Ground state of 7 logarithmic charges on the interval (0, 1) beside 2 fixed charges

7 classical unit charges move on the interval (0, 1), with the pair energy −ln|x − x′|. Each also has the energy U(x) = −ln|x| − (3/2) ln|x − 1|, from a charge 1 fixed at 0 and a charge 3/2 fixed at 1. Find the lowest energy E₀, and how close small clusters come to it from below.

Bounds are rounded outwards (lower ones down, upper ones up). Gaps come from the printed bounds.

With the order fixed, every term is convex, so the energy lies above its tangent plane and a stationary point is that sector's minimum. Following Stieltjes, let y = Π(x − x_i). The force on x_i from the other mobile charges is y″/(2y′), and must equal U′ = −1/x − (3/2)/(x − 1). So (x² − x)y″ + (5x − 2)y′ vanishes at all 7 zeros of y, and is a multiple of y. The leading power fixes the factor as 77.

The operator acts as x ↦ 5x − 2, x² ↦ 12x² − 6x, x³ ↦ 21x³ − 12x², x⁴ ↦ 32x⁴ − 20x³, x⁵ ↦ 45x⁵ − 30x⁴, x⁶ ↦ 60x⁶ − 42x⁵, x⁷ ↦ 77x⁷ − 56x⁶. Matching powers from the top, each coefficient is the one before times −56/17, −21/16, −2/3, −5/14, −12/65, −1/12, −2/77, so y is proportional to the shifted Jacobi polynomial 4862x⁷ − 16016x⁶ + 21021x⁵ − 14014x⁴ + 5005x³ − 924x² + 77x − 2, with zeros at 0.045, 0.146, 0.29, 0.461, 0.636, 0.796, 0.92.

The energy needs only symmetric functions. The discriminant Π(x_i − x_j)² is 2⁻⁵·3¹²·7⁷·11⁻⁶·13⁻⁸·17⁻¹², while |y(0)| = 11⁻¹·13⁻¹·17⁻¹ and |y(1)| = 2⁻¹·3²·11⁻¹·13⁻¹·17⁻¹. So
E₀ = 4 ln 2 − 9 ln 3 − 3.5 ln 7 + 5.5 ln 11 + 6.5 ln 13 + 8.5 ln 17,
which lies between 40.017300 and 40.017301.

Cluster bounds, for comparison. Averaging over all subsets of m charges, E is 42/(m(m − 1)) times the mean energy of a subset in the weaker field tU, with t = (m − 1)/6. The same equation gives a subset's minimum. The last column is the gap per pair, relative to the unit coupling.
m | t | polynomial | best positions | minimum | factor | lower bound | gap
2 | 1/6 | 187x² − 176x + 16 | 0.102, 0.839 | 1.19837 | 21 | 25.165 | 71%
3 | 1/3 | 1309x³ − 1848x² + 660x − 40 | 0.076, 0.46, 0.876 | 4.61066 | 7 | 32.274 | 37%
4 | 1/2 | 12155x⁴ − 22880x³ + 13728x² − 2816x + 128 | 0.063, 0.301, 0.624, 0.895 | 10.16930 | 7/2 | 35.592 | 21%
5 | 2/3 | 202895x⁵ − 477400x⁴ + 400400x³ − 143000x² + 20020x − 728 | 0.055, 0.222, 0.46, 0.71, 0.906 | 17.90908 | 21/10 | 37.609 | 11%
6 | 5/6 | … | 0.049, 0.176, 0.358, 0.565, 0.761, 0.914 | 27.85312 | 7/5 | 38.994 | 4.9%